What an optimal T2′ certificate looks like

Example 1: the molecule GeH₅N (SMILES [NH2][GeH3]), in 6-31G*

The molecule GeH₅N (SMILES [NH2][GeH3]). Its nuclei are fixed at these points, in Å:
N −1.447 0.085 0
Ge 0.357 −0.002 0
H3 −1.919 −0.274 0.818
H4 −1.919 −0.274 −0.818
H5 0.938 −1.393 0
H6 0.803 0.71 1.231
H7 0.803 0.71 −1.231
We keep 14 electrons in 41 localized RHF/6-31G* orbitals, and freeze 30 core electrons. Filled in Hartree–Fock: 1 = sp(N), 2 = σ(N–Ge), 3 = σ(N–H3), 4 = σ(N–H4), 5 = σ(Ge–H5), 6 = σ(Ge–H6), 7 = σ(Ge–H7). Empty: 8 = σ*(N–Ge), 9 = σ*(N–H3), 10 = σ*(N–H4), 11 = σ*(Ge–H5), 12 = σ*(Ge–H6), 13 = σ*(Ge–H7). Outer (empty, and beyond the valence shells): 14–22 = s, px, py, pz, dxy, dyz, dz², dxz, dx²−y² on N; 23–36 = s, px, py, pz, dxy, dyz, dz², dxz, dx²−y², dxy′, dyz′, dz²′, dxz′, dx²−y²′ on Ge; 37 = s on H3; 38 = s on H4; 39 = s on H5; 40 = s on H6; 41 = s on H7.

H is the Hamiltonian in these orbitals, defined by its integrals rounded to doubles, and E₀ is its lowest singlet energy, in this finite basis and not the continuum. Energies are in millihartree, measured from the Hartree–Fock energy, rounded to −2132.41622 hartree. Hartree–Fock means the solution that our iterations reach, which need not be the lowest. Bounds are proved, rounding errors included, and other numbers are only computed. The bounds are rounded outwards, and the windows between them come from the printed numbers. A solve can stop short of its optimum, usually by under 0.1 millihartree, so two solves of the same program can differ slightly.

A lower bound L comes from a semidefinite program that writes H − L as a sum of squares, plus terms that vanish at this electron number and spin. The P, Q and G conditions supply the squares O†O in which O is a sum of terms a_p a_q (P), of terms a†_p a†_q (Q), or of terms a†_p a_q and a constant (G). The T2′ condition supplies (C + u)†(C + u) + (C + v)(C + v)†, whose three-body parts cancel. Here C is a sum of cubic terms a†_p a_q a_r, and u and v are sums of single annihilators. We use the doublet part of T2′, in which C has spin ½ and is a sum of terms E_pq a_r, where E_pq = a†_p↑ a_q↑ + a†_p↓ a_q↓. The dual program minimizes the energy over one- and two-electron density matrices that give the vanishing terms a zero mean and no allowed square a negative one. No real state need have these relaxed density matrices. A square's mean is a quadratic form in its coefficients, so each condition says that this form's matrix has no negative eigenvalue. To write it, we normal-order the terms with respect to Hartree–Fock, and count distinct products of spin-orbital operators as orthonormal.

An upper bound comes from a trial state, for which we try two or more choices of orbitals and starting point, suggested by a rough solve with T2′, and keep the most promising. Apart from the bound, we compute the state's second-order perturbation correction, from a random sample of its terms if there are too many to sum. After the rough solve, each solve starts near the trial state's density matrices or from an earlier solution, so a relaxed value that hardly affects the lower bound can stay too close to the trial state's.

A selected-CI trial state of about 500,000 determinants in localized orbitals gives E₀ ≤ −270.5, and second-order perturbation theory would lower its energy by 7.5. P, Q and G give E₀ ≥ −357.6, so the window between the bounds is 87.1 wide. Adding T2′ gives E₀ ≥ −281.9, a window of 11.4.

Where the energy is. The pair energy of two occupied orbitals is the mean of the terms of H that move an electron from each into the empty orbitals.
pair (a selection) | in the trial state | relaxed, with P, Q and G | relaxed, with T2′ too
1,1: sp(N), sp(N) | −19.2 | −25.2 | −20.0
1,2: sp(N), σ(N–Ge) | −21.3 | −26.1 | −22.7
1,4: sp(N), σ(N–H4) | −18.4 | −22.7 | −19.6
2,2: σ(N–Ge), σ(N–Ge) | −18.6 | −27.8 | −19.4
2,3: σ(N–Ge), σ(N–H3) | −13.2 | −16.6 | −14.1
2,7: σ(N–Ge), σ(Ge–H7) | −2.7 | −5.3 | −3.2
3,4: σ(N–H3), σ(N–H4) | −12.4 | −15.8 | −13.3
4,4: σ(N–H4), σ(N–H4) | −22.3 | −30.5 | −23.0
5,5: σ(Ge–H5), σ(Ge–H5) | −18.1 | −24.0 | −19.1
5,6: σ(Ge–H5), σ(Ge–H6) | −3.8 | −6.4 | −4.5
6,6: σ(Ge–H6), σ(Ge–H6) | −18.3 | −24.0 | −19.3
6,7: σ(Ge–H6), σ(Ge–H7) | −3.7 | −6.3 | −4.5

Where the slack is. The certificate isn't unique, since a conserved quantity such as N̂ times an annihilator can be moved between C and u and v. We move all of those out of C, which makes its coefficients traceless. A block's weight is the sum of its squared coefficients, its rank counts its orthogonal squares that weigh over 1 millihartree, and its slack is the mean of its squares in the trial state. The slacks add up to the window, apart from rounding. A spin multiplet of squares counts once in the rank, and in full in the weight. With T2′, the ranks can depend on how many squares our solver starts with, and need not be what the optimum requires. With P, Q and G alone:
block | rank | weight | slack
singlet P | 594 | 64000 | 14.18
triplet P | 457 | 110000 | 11.82
singlet Q | 14 | 1600 | 4.77
triplet Q | 0 | under 1 | 0.00
singlet G | 300 | 63000 | 42.34
triplet G | 190 | 37000 | 13.97
With T2′:
block | rank | weight | slack
singlet P | 167 | 12000 | 0.22
triplet P | 149 | 12000 | 0.02
singlet Q | 1 | 47 | 0.02
triplet Q | 0 | under 1 | 0.00
singlet G | 36 | 2600 | 1.06
triplet G | 30 | 520 | 0.00
T2′ | 45 | 98000 | 9.99

Dressed annihilators. The Hartree–Fock state is annihilated by a_s if s is empty and by a†_s if s is filled. So call a_s the leading term of s, in u if s is empty and in v if it is filled. Let Z be the Gram matrix of the T2′ squares' coefficients, shared equally between the two spins, and let W be its block on the leading terms. Column s of Z W⁻¹ defines a square τ_s with the coefficient 1 on the leading term of s and 0 on the other leading terms. With no repulsion, W could be f − μ on the empty orbitals and μ − f on the filled ones, for the Fock matrix f and a Fermi level μ. The table compares them, for the valence orbitals and one outer orbital of each type. It then gives, in thousandths, the trial state's mean of the leading term's square alone (n_s or 1 − n_s, for one spin), its mean of τ_s, and the mean of τ_s at the relaxed density matrices of P, Q and G, where a negative value is a violation. We start the solver with each W_ss near |f_ss − μ|. We stop it once the bound has settled, so a W_ss that hardly affects the bound can still be well off its optimal value.
orbital (a selection) | f_ss | W_ss | leading term alone | τ_s | τ_s, relaxed
1 sp(N) | −443 | 206 | 17.9 | 1.04 | 8.5
2 σ(N–Ge) | −717 | 462 | 18.3 | 0.95 | −12.9
3 σ(N–H3) | −784 | 547 | 15.8 | 0.59 | −8.1
4 σ(N–H4) | −784 | 547 | 15.8 | 0.59 | −8.1
5 σ(Ge–H5) | −541 | 357 | 14.9 | 0.79 | −7.1
6 σ(Ge–H6) | −545 | 362 | 14.9 | 0.81 | −7.9
7 σ(Ge–H7) | −545 | 362 | 14.9 | 0.81 | −7.9
8 σ*(N–Ge) | 361 | 174 | 12.3 | 0.99 | −4.5
9 σ*(N–H3) | 628 | 399 | 11.7 | 0.43 | −1.9
10 σ*(N–H4) | 628 | 399 | 11.7 | 0.42 | −1.9
11 σ*(Ge–H5) | 434 | 267 | 12.7 | 0.57 | −6.4
12 σ*(Ge–H6) | 443 | 270 | 10.8 | 0.48 | −4.1
13 σ*(Ge–H7) | 443 | 270 | 10.8 | 0.48 | −4.1
14 outer s(N) | 1576 | 1320 | 1.5 | 0.11 | −0.3
15 outer px(N) | 1163 | 946 | 2.0 | 0.13 | −0.4
18 outer dxy(N) | 2142 | 1862 | 2.4 | 0.11 | −1.1
23 outer s(Ge) | 307 | 210 | 0.8 | 0.18 | 0.0
24 outer px(Ge) | 380 | 273 | 0.9 | 0.23 | −0.1
27 outer dxy(Ge) | 1912 | 1664 | 1.5 | 0.17 | −1.1
37 outer s(H3) | 1028 | 820 | 1.0 | 0.12 | 0.0

Off the diagonal:
orbitals (a selection) | f_st | W_st
2,3 (occupied) | −162 | 138
3,4 (occupied) | −150 | 132
1,2 (occupied) | −96 | 79
1,3 (occupied) | −78 | 68
30,35 (empty) | −1447 | −1386
27,32 (empty) | −1428 | −1371
28,33 (empty) | −1394 | −1336
29,34 (empty) | −1383 | −1327

Double excitations. If the state has the amplitude t on the excitation i↑ j↓ → a↑ b↓, then to first order τ_a needs the term −t E_bj a_i and τ_i the term t E_jb a_a, in order to vanish on it. First-order perturbation theory with the diagonal of f gives t = −(ai|bj)/Δ, where Δ = f_aa + f_bb − f_ii − f_jj. The trial state's counterpart is ⟨a†_a↑ a†_b↓ a_j↓ a_i↑⟩.
i,j → a,b (a selection) | (ai|bj) | Δ | first-order t | trial state | coefficient in τ_a | in τ_i
1,1 → 16,16: sp(N), sp(N) → outer py(N), outer py(N) | 104 | 3068 | −0.034 | −0.039 | 0.042 | −0.021
1,1 → 18,18: sp(N), sp(N) → outer dxy(N), outer dxy(N) | 84 | 5170 | −0.016 | −0.018 | 0.019 | −0.014
1,1 → 19,19: sp(N), sp(N) → outer dyz(N), outer dyz(N) | 80 | 5294 | −0.015 | −0.017 | 0.018 | −0.012
1,1 → 22,22: sp(N), sp(N) → outer dx²−y²(N), outer dx²−y²(N) | 88 | 5276 | −0.017 | −0.019 | 0.020 | −0.015
2,1 → 8,11: σ(N–Ge), sp(N) → σ*(N–Ge), σ*(Ge–H5) | 31 | 1955 | −0.016 | −0.019 | 0.022 | −0.020
2,1 → 8,16: σ(N–Ge), sp(N) → σ*(N–Ge), outer py(N) | −63 | 2612 | 0.024 | 0.023 | −0.025 | 0.020
2,2 → 8,8: σ(N–Ge), σ(N–Ge) → σ*(N–Ge), σ*(N–Ge) | 104 | 2156 | −0.048 | −0.057 | 0.059 | −0.054
2,2 → 18,18: σ(N–Ge), σ(N–Ge) → outer dxy(N), outer dxy(N) | 69 | 5718 | −0.012 | −0.013 | 0.014 | −0.012
2,2 → 21,21: σ(N–Ge), σ(N–Ge) → outer dxz(N), outer dxz(N) | 64 | 6074 | −0.011 | −0.012 | 0.013 | −0.010
2,2 → 22,22: σ(N–Ge), σ(N–Ge) → outer dx²−y²(N), outer dx²−y²(N) | 67 | 5824 | −0.012 | −0.013 | 0.014 | −0.013
2,4 → 8,10: σ(N–Ge), σ(N–H4) → σ*(N–Ge), σ*(N–H4) | 55 | 2490 | −0.022 | −0.020 | 0.021 | −0.018
3,1 → 9,16: σ(N–H3), sp(N) → σ*(N–H3), outer py(N) | −69 | 2946 | 0.023 | 0.023 | −0.024 | 0.019
3,3 → 9,9: σ(N–H3), σ(N–H3) → σ*(N–H3), σ*(N–H3) | 169 | 2824 | −0.060 | −0.076 | 0.073 | −0.064
3,4 → 9,10: σ(N–H3), σ(N–H4) → σ*(N–H3), σ*(N–H4) | 57 | 2824 | −0.020 | −0.019 | 0.019 | −0.015
4,4 → 20,20: σ(N–H4), σ(N–H4) → outer dz²(N), outer dz²(N) | 66 | 6006 | −0.011 | −0.012 | 0.013 | −0.013
4,4 → 38,38: σ(N–H4), σ(N–H4) → outer s(H4), outer s(H4) | 66 | 3624 | −0.018 | −0.020 | 0.022 | −0.016
5,5 → 8,8: σ(Ge–H5), σ(Ge–H5) → σ*(N–Ge), σ*(N–Ge) | 19 | 1804 | −0.011 | −0.012 | 0.012 | −0.015
5,5 → 11,11: σ(Ge–H5), σ(Ge–H5) → σ*(Ge–H5), σ*(Ge–H5) | 112 | 1950 | −0.057 | −0.080 | 0.073 | −0.073
5,5 → 39,39: σ(Ge–H5), σ(Ge–H5) → outer s(H5), outer s(H5) | 75 | 3184 | −0.024 | −0.026 | 0.028 | −0.017
6,6 → 8,8: σ(Ge–H6), σ(Ge–H6) → σ*(N–Ge), σ*(N–Ge) | 18 | 1812 | −0.010 | −0.011 | 0.012 | −0.014
6,6 → 40,40: σ(Ge–H6), σ(Ge–H6) → outer s(H6), outer s(H6) | 74 | 3170 | −0.023 | −0.026 | 0.028 | −0.018
7,7 → 13,13: σ(Ge–H7), σ(Ge–H7) → σ*(Ge–H7), σ*(Ge–H7) | 115 | 1976 | −0.058 | −0.082 | 0.077 | −0.071

Other terms. These are the largest coefficients of E_pq a_r in some of the τ_s. Before each we give the integral (sr|pq), to which its product with a†_s contributes.

τ_1, led by sp(N):
p,q,r | (sr|pq) | coefficient
16,16,1: outer py(N), outer py(N), sp(N) | 535 | −0.17
1,1,1: sp(N), sp(N), sp(N) | 659 | −0.14
19,19,1: outer dyz(N), outer dyz(N), sp(N) | 608 | −0.13
22,22,1: outer dx²−y²(N), outer dx²−y²(N), sp(N) | 620 | −0.13
18,18,1: outer dxy(N), outer dxy(N), sp(N) | 613 | −0.12
14,14,1: outer s(N), outer s(N), sp(N) | 464 | −0.11
20,20,1: outer dz²(N), outer dz²(N), sp(N) | 591 | −0.10
17,17,1: outer pz(N), outer pz(N), sp(N) | 443 | −0.09

τ_6, led by σ(Ge–H6):
p,q,r | (sr|pq) | coefficient
40,40,6: outer s(H6), outer s(H6), σ(Ge–H6) | 483 | −0.23
40,40,12: outer s(H6), outer s(H6), σ*(Ge–H6) | −138 | 0.18
12,12,6: σ*(Ge–H6), σ*(Ge–H6), σ(Ge–H6) | 489 | −0.16
40,12,40: outer s(H6), σ*(Ge–H6), outer s(H6) | −71 | 0.13
6,6,6: σ(Ge–H6), σ(Ge–H6), σ(Ge–H6) | 573 | −0.12
6,6,12: σ(Ge–H6), σ(Ge–H6), σ*(Ge–H6) | −87 | 0.11
12,12,12: σ*(Ge–H6), σ*(Ge–H6), σ*(Ge–H6) | −73 | 0.11
40,12,12: outer s(H6), σ*(Ge–H6), σ*(Ge–H6) | −66 | 0.10

τ_9, led by σ*(N–H3):
p,q,r | (sr|pq) | coefficient
9,9,9: σ*(N–H3), σ*(N–H3), σ*(N–H3) | 669 | 0.08
3,3,9: σ(N–H3), σ(N–H3), σ*(N–H3) | 678 | 0.07
9,3,3: σ*(N–H3), σ(N–H3), σ(N–H3) | 169 | 0.07
37,37,9: outer s(H3), outer s(H3), σ*(N–H3) | 510 | 0.07
21,9,9: outer dxz(N), σ*(N–H3), σ*(N–H3) | −42 | −0.06
9,3,9: σ*(N–H3), σ(N–H3), σ*(N–H3) | 9 | −0.06
9,3,14: σ*(N–H3), σ(N–H3), outer s(N) | −55 | −0.05
37,9,37: outer s(H3), σ*(N–H3), outer s(H3) | 96 | 0.05

How the squares rebuild H. The term a†_s↑ a†_p↓ a_q↓ a_r↑ has the coefficient (sr|pq) in H. The T2′ squares supply it through products of a cubic term with a single operator from u or v, which can carry any of the four indices, and through products of two cubic terms. Up to rounding, the parts in each row add up to the integral.
integral (a selection) | value | single s | single r | single p | single q | two cubic terms | P | Q and G
(1,2|1,22) | −43 | −3 | −2 | −2 | −29 | −1 | 0 | −6
(1,2|14,16) | 41 | 5 | 18 | 8 | 0 | 9 | 0 | 2
(1,2|18,2) | 49 | 1 | 7 | 29 | 8 | 2 | 0 | 2
(4,10|4,10) | 169 | 34 | 35 | 34 | 35 | 6 | 9 | 15
(4,38|10,38) | −72 | −17 | −16 | 1 | −26 | 2 | −14 | −1
(5,39|11,39) | −72 | −13 | −27 | −1 | −23 | 1 | −9 | 0
(7,13|7,13) | 115 | 25 | 25 | 25 | 25 | −1 | 13 | 3
(27,32|27,32) | 108 | 3 | 44 | 3 | 44 | 10 | 4 | 0
(30,35|30,35) | 107 | 3 | 45 | 3 | 45 | 9 | 1 | 0

Example 2: the singlet BrGeH₂N (SMILES [NH2][Ge][Br]) with its N–Ge bond stretched to 2.10 Å, in 6-31G

The definitions and methods carry over from above, with every symbol now referring to this example.

The singlet BrGeH₂N (SMILES [NH2][Ge][Br]), with its N–Ge bond stretched from 1.81 to 2.10 Å. Its nuclei are fixed at these points, in Å:
N 1.464 −1.669 0
Ge −0.515 −0.964 0
Br 0.063 1.323 0
H4 2.32 −1.131 0
H5 1.689 −2.652 0
We keep 18 electrons in 38 localized RHF/6-31G orbitals, and freeze 58 core electrons. Filled in Hartree–Fock: 1 = pz(N), 2 = σ(N–Ge), 3 = σ(N–H4), 4 = σ(N–H5), 5 = s(Ge), 6 = σ(Ge–Br), 7 = s(Br), 8 = pz(Br), 9 = p(Br). Empty: 10 = σ*(N–Ge), 11 = σ*(N–H4), 12 = σ*(N–H5), 13 = pz(Ge), 14 = σ*(Ge–Br). Outer (empty, and beyond the valence shells): 15–18 = s, px, py, pz on N; 19–27 = s, px, py, pz, dxy, dyz, dz², dxz, dx²−y² on Ge; 28–36 = s, px, py, pz, dxy, dyz, dz², dxz, dx²−y² on Br; 37 = s on H4; 38 = s on H5.

Energies are in millihartree, measured from the Hartree–Fock energy, rounded to −4702.70144 hartree.

A selected-CI trial state of about 1 million determinants in localized orbitals gives E₀ ≤ −227.8, and second-order perturbation theory would lower its energy by 3.2. P, Q and G give E₀ ≥ −299.4, so the window between the bounds is 71.6 wide. Adding T2′ gives E₀ ≥ −233.7, a window of 5.9.

Where the energy is.
pair (a selection) | in the trial state | relaxed, with P, Q and G | relaxed, with T2′ too
1,1: pz(N), pz(N) | −13.6 | −17.1 | −13.9
1,2: pz(N), σ(N–Ge) | −19.9 | −23.9 | −20.3
1,3: pz(N), σ(N–H4) | −13.1 | −16.2 | −13.4
1,4: pz(N), σ(N–H5) | −13.0 | −15.9 | −13.3
2,2: σ(N–Ge), σ(N–Ge) | −13.7 | −19.6 | −14.0
3,4: σ(N–H4), σ(N–H5) | −9.3 | −11.8 | −9.7
5,5: s(Ge), s(Ge) | −18.3 | −24.2 | −18.7

Where the slack is. With P, Q and G alone:
block | rank | weight | slack
singlet P | 430 | 48000 | 7.29
triplet P | 322 | 130000 | 7.23
singlet Q | 28 | 2400 | 5.91
triplet Q | 8 | 360 | 0.76
singlet G | 266 | 61000 | 37.43
triplet G | 159 | 39000 | 12.88
With T2′:
block | rank | weight | slack
singlet P | 176 | 19000 | 0.09
triplet P | 123 | 26000 | 0.02
singlet Q | 9 | 670 | 0.16
triplet Q | 0 | under 1 | 0.00
singlet G | 42 | 3700 | 0.50
triplet G | 26 | 840 | 0.01
T2′ | 45 | 100000 | 4.99

Dressed annihilators.
orbital (a selection) | f_ss | W_ss | leading term alone | τ_s | τ_s, relaxed
1 pz(N) | −384 | 66 | 40.6 | 3.29 | −27.2
2 σ(N–Ge) | −718 | 365 | 20.6 | 0.65 | −10.8
3 σ(N–H4) | −761 | 427 | 15.2 | 0.37 | −7.6
4 σ(N–H5) | −772 | 437 | 14.8 | 0.35 | −7.3
5 s(Ge) | −525 | 210 | 27.9 | 0.88 | −14.8
6 σ(Ge–Br) | −638 | 320 | 13.7 | 0.61 | −6.8
7 s(Br) | −831 | 505 | 5.5 | 0.29 | −4.8
8 pz(Br) | −418 | 125 | 9.5 | 0.61 | −4.7
9 p(Br) | −415 | 122 | 7.3 | 0.46 | −2.2
10 σ*(N–Ge) | 200 | 164 | 26.0 | 0.78 | −12.5
11 σ*(N–H4) | 628 | 487 | 11.8 | 0.23 | −3.8
12 σ*(N–H5) | 624 | 486 | 11.8 | 0.21 | −3.5
13 pz(Ge) | 27 | 27 | 46.1 | 4.31 | −42.0
14 σ*(Ge–Br) | 154 | 129 | 19.3 | 0.61 | −11.2
15 outer s(N) | 1404 | 1235 | 1.8 | 0.07 | −0.5
16 outer px(N) | 1130 | 991 | 2.5 | 0.09 | −0.9
19 outer s(Ge) | 255 | 243 | 2.6 | 0.14 | −0.2
20 outer px(Ge) | 304 | 307 | 1.5 | 0.11 | −0.5
23 outer dxy(Ge) | 3227 | 2962 | 0.1 | 0.01 | 0.0
28 outer s(Br) | 550 | 520 | 3.3 | 0.11 | −1.6
29 outer px(Br) | 536 | 513 | 4.6 | 0.11 | −0.8
32 outer dxy(Br) | 4443 | 4233 | 0.1 | 0.01 | 0.0
37 outer s(H4) | 907 | 786 | 1.2 | 0.06 | −0.2

Off the diagonal:
orbitals (a selection) | f_st | W_st
6,7 (occupied) | −234 | 205
2,4 (occupied) | −188 | 159
2,3 (occupied) | −185 | 155
3,4 (occupied) | −139 | 123
12,38 (empty) | 404 | 333
11,37 (empty) | 401 | 331
16,23 (empty) | −186 | −164
12,17 (empty) | 164 | 114

Double excitations.
i,j → a,b (a selection) | (ai|bj) | Δ | first-order t | trial state | coefficient in τ_a | in τ_i
1,1 → 13,13: pz(N), pz(N) → pz(Ge), pz(Ge) | 49 | 822 | −0.060 | −0.084 | 0.070 | −0.059
1,1 → 13,18: pz(N), pz(N) → pz(Ge), outer pz(N) | 49 | 1784 | −0.027 | −0.031 | 0.011 | −0.021
1,1 → 18,18: pz(N), pz(N) → outer pz(N), outer pz(N) | 116 | 2746 | −0.042 | −0.040 | 0.051 | −0.012
2,1 → 10,13: σ(N–Ge), pz(N) → σ*(N–Ge), pz(Ge) | −51 | 1329 | 0.038 | 0.050 | −0.042 | 0.047
2,1 → 10,18: σ(N–Ge), pz(N) → σ*(N–Ge), outer pz(N) | −63 | 2291 | 0.027 | 0.023 | −0.022 | 0.023
2,2 → 10,10: σ(N–Ge), σ(N–Ge) → σ*(N–Ge), σ*(N–Ge) | 91 | 1836 | −0.050 | −0.060 | 0.059 | −0.070
3,1 → 11,18: σ(N–H4), pz(N) → σ*(N–H4), outer pz(N) | −77 | 2762 | 0.028 | 0.025 | −0.027 | 0.024
3,3 → 11,11: σ(N–H4), σ(N–H4) → σ*(N–H4), σ*(N–H4) | 170 | 2778 | −0.061 | −0.079 | 0.069 | −0.070
3,3 → 37,37: σ(N–H4), σ(N–H4) → outer s(H4), outer s(H4) | 72 | 3336 | −0.022 | −0.022 | 0.024 | −0.019
4,1 → 12,13: σ(N–H5), pz(N) → σ*(N–H5), pz(Ge) | −38 | 1807 | 0.021 | 0.022 | −0.017 | 0.018
4,1 → 12,18: σ(N–H5), pz(N) → σ*(N–H5), outer pz(N) | −77 | 2769 | 0.028 | 0.025 | −0.026 | 0.025
4,4 → 12,12: σ(N–H5), σ(N–H5) → σ*(N–H5), σ*(N–H5) | 171 | 2792 | −0.061 | −0.079 | 0.069 | −0.070
4,4 → 38,38: σ(N–H5), σ(N–H5) → outer s(H5), outer s(H5) | 73 | 3344 | −0.022 | −0.022 | 0.024 | −0.019
5,5 → 10,10: s(Ge), s(Ge) → σ*(N–Ge), σ*(N–Ge) | 59 | 1450 | −0.041 | −0.064 | 0.073 | −0.078
5,5 → 13,13: s(Ge), s(Ge) → pz(Ge), pz(Ge) | 68 | 1104 | −0.062 | −0.090 | 0.044 | −0.121
5,5 → 13,22: s(Ge), s(Ge) → pz(Ge), outer pz(Ge) | −27 | 1366 | 0.020 | 0.023 | −0.027 | 0.023
5,5 → 14,14: s(Ge), s(Ge) → σ*(Ge–Br), σ*(Ge–Br) | 47 | 1358 | −0.035 | −0.048 | 0.057 | −0.060
6,6 → 14,14: σ(Ge–Br), σ(Ge–Br) → σ*(Ge–Br), σ*(Ge–Br) | 71 | 1584 | −0.045 | −0.064 | 0.056 | −0.081
8,6 → 13,14: pz(Br), σ(Ge–Br) → pz(Ge), σ*(Ge–Br) | 29 | 1237 | −0.023 | −0.028 | 0.019 | −0.036
8,8 → 31,31: pz(Br), pz(Br) → outer pz(Br), outer pz(Br) | 53 | 1872 | −0.028 | −0.034 | 0.035 | −0.017
9,8 → 29,31: p(Br), pz(Br) → outer px(Br), outer pz(Br) | 38 | 1887 | −0.020 | −0.023 | 0.024 | −0.015
9,9 → 29,29: p(Br), p(Br) → outer px(Br), outer px(Br) | 52 | 1902 | −0.027 | −0.033 | 0.034 | −0.023

Other terms.

τ_1, led by pz(N):
p,q,r | (sr|pq) | coefficient
4,4,13: σ(N–H5), σ(N–H5), pz(Ge) | −105 | 0.48
3,3,13: σ(N–H4), σ(N–H4), pz(Ge) | −106 | 0.48
1,1,13: pz(N), pz(N), pz(Ge) | −110 | 0.47
12,12,13: σ*(N–H5), σ*(N–H5), pz(Ge) | −97 | 0.46
11,11,13: σ*(N–H4), σ*(N–H4), pz(Ge) | −98 | 0.46
18,18,13: outer pz(N), outer pz(N), pz(Ge) | −104 | 0.43
38,38,13: outer s(H5), outer s(H5), pz(Ge) | −46 | 0.36
37,37,13: outer s(H4), outer s(H4), pz(Ge) | −48 | 0.36

τ_2, led by σ(N–Ge):
p,q,r | (sr|pq) | coefficient
1,1,10: pz(N), pz(N), σ*(N–Ge) | 118 | −0.13
11,11,10: σ*(N–H4), σ*(N–H4), σ*(N–Ge) | 108 | −0.13
18,18,10: outer pz(N), outer pz(N), σ*(N–Ge) | 115 | −0.12
3,3,10: σ(N–H4), σ(N–H4), σ*(N–Ge) | 108 | −0.12
12,12,10: σ*(N–H5), σ*(N–H5), σ*(N–Ge) | 108 | −0.12
4,4,10: σ(N–H5), σ(N–H5), σ*(N–Ge) | 109 | −0.11
5,5,10: s(Ge), s(Ge), σ*(N–Ge) | −46 | 0.10
2,2,10: σ(N–Ge), σ(N–Ge), σ*(N–Ge) | 136 | −0.10

τ_10, led by σ*(N–Ge):
p,q,r | (sr|pq) | coefficient
2,2,5: σ(N–Ge), σ(N–Ge), s(Ge) | −61 | −0.10
18,18,2: outer pz(N), outer pz(N), σ(N–Ge) | 115 | 0.10
3,3,3: σ(N–H4), σ(N–H4), σ(N–H4) | −47 | −0.10
1,1,2: pz(N), pz(N), σ(N–Ge) | 118 | 0.10
5,10,5: s(Ge), σ*(N–Ge), s(Ge) | 59 | 0.09
11,11,2: σ*(N–H4), σ*(N–H4), σ(N–Ge) | 108 | 0.08
16,16,5: outer px(N), outer px(N), s(Ge) | −41 | −0.08
5,5,2: s(Ge), s(Ge), σ(N–Ge) | −46 | −0.08

τ_13, led by pz(Ge):
p,q,r | (sr|pq) | coefficient
11,11,1: σ*(N–H4), σ*(N–H4), pz(N) | −98 | −0.45
12,12,1: σ*(N–H5), σ*(N–H5), pz(N) | −97 | −0.45
3,3,1: σ(N–H4), σ(N–H4), pz(N) | −106 | −0.45
5,5,13: s(Ge), s(Ge), pz(Ge) | 346 | 0.44
4,4,1: σ(N–H5), σ(N–H5), pz(N) | −105 | −0.44
5,13,5: s(Ge), pz(Ge), s(Ge) | 68 | 0.44
1,1,1: pz(N), pz(N), pz(N) | −110 | −0.43
26,22,22: outer dxz(Ge), outer pz(Ge), outer pz(Ge) | 1 | 0.42

How the squares rebuild H.
integral (a selection) | value | single s | single r | single p | single q | two cubic terms | P | Q and G
(3,11|3,11) | 170 | 29 | 39 | 29 | 39 | −2 | 15 | 23
(3,37|11,37) | −72 | −14 | −22 | 2 | −25 | 2 | −14 | −1
(4,12|4,12) | 171 | 29 | 38 | 29 | 38 | −2 | 14 | 22
(4,12|17,12) | 68 | 3 | 8 | 12 | 18 | 8 | 4 | 15
(7,8|7,8) | 83 | 12 | 2 | 12 | 2 | 0 | 0 | 56
(7,9|7,9) | 87 | 14 | 4 | 14 | 4 | 0 | 0 | 49
(11,37|11,37) | 90 | −6 | −5 | −6 | −5 | −8 | 118 | 1
(12,38|12,38) | 89 | −6 | −4 | −6 | −4 | −9 | 117 | 1

Example 3: germylene with its Ge–H2 and Ge–H3 bonds stretched to 3.05 Å, in aug-cc-pVDZ

The definitions and methods carry over from above, with every symbol now referring to this example.

Germylene (GeH₂, SMILES [GeH2]), with its Ge–H2 and Ge–H3 bonds stretched from 1.61 to 3.05 Å. Its nuclei are fixed at these points, in Å:
Ge 0 0 0.131
H2 0 −2.089 −2.092
H3 0 2.089 −2.092
We keep 6 electrons in 40 localized RHF/aug-cc-pVDZ orbitals, and freeze 28 core electrons. Filled in Hartree–Fock: 1 = s(Ge), 2 = σ(Ge–H2), 3 = σ(Ge–H3). Empty: 4 = px(Ge), 5 = σ*(Ge–H2), 6 = σ*(Ge–H3). Outer (empty, and beyond the valence shells): 7–24 = s, s′, px, py, pz, px′, py′, pz′, dxy, dyz, dz², dxz, dx²−y², dxy′, dyz′, dz²′, dxz′, dx²−y²′ on Ge; 25–32 = s, s′, px, py, pz, px′, py′, pz′ on H2; 33–40 = s, s′, px, py, pz, px′, py′, pz′ on H3.

Energies are in millihartree, measured from the Hartree–Fock energy, rounded to −2076.17769 hartree.

A selected-CI trial state of about 1 million determinants in natural orbitals gives E₀ ≤ −203.4, and second-order perturbation theory would lower its energy by 0.01. P, Q and G give E₀ ≥ −226.7, so the window between the bounds is 23.3 wide. Adding T2′ gives E₀ ≥ −205.2, a window of 1.8.

Where the energy is.
pair (a selection) | in the trial state | relaxed, with P, Q and G | relaxed, with T2′ too
1,1: s(Ge), s(Ge) | −22.1 | −29.0 | −22.5
1,2: s(Ge), σ(Ge–H2) | −10.8 | −11.0 | −10.7
2,3: σ(Ge–H2), σ(Ge–H3) | −4.9 | −6.6 | −5.2
3,3: σ(Ge–H3), σ(Ge–H3) | −50.9 | −47.1 | −50.0

Where the slack is. With P, Q and G alone:
block | rank | weight | slack
singlet P | 701 | 69000 | 4.70
triplet P | 642 | 140000 | 2.40
singlet Q | 3 | 310 | 1.51
triplet Q | 0 | under 1 | 0.00
singlet G | 152 | 25000 | 8.19
triplet G | 126 | 21000 | 6.39
With T2′:
block | rank | weight | slack
singlet P | 459 | 30000 | 0.04
triplet P | 434 | 49000 | 0.06
singlet Q | 2 | 88 | 0.26
triplet Q | 0 | under 1 | 0.00
singlet G | 26 | 1200 | 0.07
triplet G | 22 | 360 | 0.00
T2′ | 57 | 49000 | 1.26

Dressed annihilators. Here W is nearly singular, so in forming the τ_s we don't count the leading terms of 2, 3 and 4.
orbital (a selection) | f_ss | W_ss | leading term alone | τ_s | τ_s, relaxed
1 s(Ge) | −633 | 234 | 46.3 | 0.37 | −25.8
2 σ(Ge–H2) | −308 | 10 | 219.4 | – | –
3 σ(Ge–H3) | −308 | 10 | 219.3 | – | –
4 px(Ge) | −48 | 1 | 19.0 | – | –
5 σ*(Ge–H2) | −5 | 48 | 206.5 | 1.96 | −21.8
6 σ*(Ge–H3) | −5 | 49 | 206.5 | 1.97 | −21.7
7 outer s(Ge) | 329 | 273 | 4.2 | 0.07 | −0.1
9 outer px(Ge) | 439 | 379 | 1.2 | 0.03 | −0.2
15 outer dxy(Ge) | 670 | 540 | 1.8 | 0.03 | −1.0
25 outer s(H2) | 364 | 224 | 4.1 | 0.07 | 0.0
27 outer px(H2) | 972 | 766 | 0.7 | 0.01 | −0.1

Off the diagonal:
orbitals (a selection) | f_st | W_st
1,2 (occupied) | −39 | 26
27,30 (empty) | −738 | −655
36,39 (empty) | −713 | −621
25,26 (empty) | −335 | −172
7,8 (empty) | −196 | −140

Double excitations.
i,j → a,b (a selection) | (ai|bj) | Δ | first-order t | trial state | coefficient in τ_a | in τ_i
1,1 → 4,4: s(Ge), s(Ge) → px(Ge), px(Ge) | 79 | 1170 | −0.068 | −0.107 | – | −0.103
1,1 → 4,9: s(Ge), s(Ge) → px(Ge), outer px(Ge) | −38 | 1657 | 0.023 | 0.026 | – | 0.025
1,1 → 6,6: s(Ge), s(Ge) → σ*(Ge–H3), σ*(Ge–H3) | 51 | 1256 | −0.041 | −0.029 | 0.039 | −0.066
1,1 → 7,7: s(Ge), s(Ge) → outer s(Ge), outer s(Ge) | 31 | 1924 | −0.016 | −0.018 | 0.018 | −0.021
1,2 → 4,18: s(Ge), σ(Ge–H2) → px(Ge), outer dxz(Ge) | −18 | 1566 | 0.011 | 0.014 | – | 0.014
1,2 → 4,23: s(Ge), σ(Ge–H2) → px(Ge), outer dxz′(Ge) | −13 | 1101 | 0.012 | 0.015 | – | 0.018
1,3 → 4,20: s(Ge), σ(Ge–H3) → px(Ge), outer dxy′(Ge) | 13 | 1094 | −0.012 | −0.015 | – | −0.017
1,3 → 6,24: s(Ge), σ(Ge–H3) → σ*(Ge–H3), outer dx²−y²′(Ge) | −6 | 1149 | 0.005 | 0.015 | 0.001 | 0.009
2,1 → 5,5: σ(Ge–H2), s(Ge) → σ*(Ge–H2), σ*(Ge–H2) | −5 | 931 | 0.005 | 0.041 | −0.018 | –
2,1 → 22,6: σ(Ge–H2), s(Ge) → outer dz²′(Ge), σ*(Ge–H3) | 13 | 1189 | −0.011 | −0.011 | 0.019 | –
2,2 → 5,5: σ(Ge–H2), σ(Ge–H2) → σ*(Ge–H2), σ*(Ge–H2) | 126 | 606 | −0.208 | −0.353 | 0.271 | –
2,2 → 5,11: σ(Ge–H2), σ(Ge–H2) → σ*(Ge–H2), outer pz(Ge) | 1 | 1120 | −0.001 | 0.012 | 0.024 | –
2,2 → 5,26: σ(Ge–H2), σ(Ge–H2) → σ*(Ge–H2), outer s′(H2) | −22 | 1256 | 0.018 | −0.010 | −0.051 | –
2,3 → 5,6: σ(Ge–H2), σ(Ge–H3) → σ*(Ge–H2), σ*(Ge–H3) | 23 | 606 | −0.038 | −0.055 | 0.045 | –
2,3 → 6,5: σ(Ge–H2), σ(Ge–H3) → σ*(Ge–H3), σ*(Ge–H2) | 4 | 606 | −0.007 | −0.089 | 0.025 | –
3,1 → 16,6: σ(Ge–H3), s(Ge) → outer dyz(Ge), σ*(Ge–H3) | −21 | 1629 | 0.013 | 0.019 | −0.019 | –
3,1 → 21,6: σ(Ge–H3), s(Ge) → outer dyz′(Ge), σ*(Ge–H3) | −13 | 1224 | 0.011 | 0.018 | −0.015 | –
3,3 → 6,33: σ(Ge–H3), σ(Ge–H3) → σ*(Ge–H3), outer s(H3) | 34 | 975 | −0.035 | −0.014 | 0.112 | –
3,3 → 35,35: σ(Ge–H3), σ(Ge–H3) → outer px(H3), outer px(H3) | 69 | 2560 | −0.027 | −0.018 | 0.044 | –
3,3 → 36,36: σ(Ge–H3), σ(Ge–H3) → outer py(H3), outer py(H3) | 68 | 2538 | −0.027 | −0.018 | 0.038 | –
3,3 → 37,37: σ(Ge–H3), σ(Ge–H3) → outer pz(H3), outer pz(H3) | 68 | 2532 | −0.027 | −0.018 | 0.039 | –

Other terms.

τ_1, led by s(Ge):
p,q,r | (sr|pq) | coefficient
7,9,4: outer s(Ge), outer px(Ge), px(Ge) | 50 | −0.14
9,19,4: outer px(Ge), outer dx²−y²(Ge), px(Ge) | −29 | 0.13
7,4,9: outer s(Ge), px(Ge), outer px(Ge) | 12 | −0.11
11,18,4: outer pz(Ge), outer dxz(Ge), px(Ge) | −28 | 0.11
10,15,4: outer py(Ge), outer dxy(Ge), px(Ge) | −28 | 0.11
20,15,1: outer dxy′(Ge), outer dxy(Ge), s(Ge) | 61 | −0.11
23,18,1: outer dxz′(Ge), outer dxz(Ge), s(Ge) | 61 | −0.10
1,4,4: s(Ge), px(Ge), px(Ge) | 79 | −0.10

τ_10, led by outer py(Ge):
p,q,r | (sr|pq) | coefficient
29,2,29: outer pz(H2), σ(Ge–H2), outer pz(H2) | 2 | 0.04
37,3,37: outer pz(H3), σ(Ge–H3), outer pz(H3) | −2 | −0.03
36,3,36: outer py(H3), σ(Ge–H3), outer py(H3) | −6 | −0.03
28,2,28: outer py(H2), σ(Ge–H2), outer py(H2) | 6 | 0.03
6,3,6: σ*(Ge–H3), σ(Ge–H3), σ*(Ge–H3) | −29 | −0.03
5,2,5: σ*(Ge–H2), σ(Ge–H2), σ*(Ge–H2) | 29 | 0.03
15,9,1: outer dxy(Ge), outer px(Ge), s(Ge) | 16 | 0.03
10,6,6: outer py(Ge), σ*(Ge–H3), σ*(Ge–H3) | 23 | 0.03

How the squares rebuild H.
integral (a selection) | value | single s | single r | single p | single q | two cubic terms | P | Q and G
(1,3|1,3) | 22 | 9 | −1 | 9 | −1 | 0 | 2 | 3
(1,3|1,6) | 33 | 14 | −1 | 12 | 1 | 5 | 2 | 0
(1,3|4,18) | −19 | −7 | 1 | 0 | −7 | −4 | −1 | −1
(1,3|6,16) | −21 | −7 | 1 | 0 | −9 | −4 | 0 | −1
(1,4|1,4) | 79 | 24 | 0 | 24 | 0 | 15 | 8 | 6
(2,5|2,5) | 126 | 7 | 15 | 7 | 15 | 61 | 8 | 12
(2,5|28,31) | 65 | 1 | 7 | 6 | 32 | −4 | 24 | −1
(2,5|29,32) | 65 | 1 | 6 | 6 | 32 | −6 | 28 | −1
(28,31|28,31) | 86 | 0 | 39 | 0 | 39 | −14 | 23 | −1
(37,40|37,40) | 87 | 0 | 42 | 0 | 42 | −13 | 17 | −1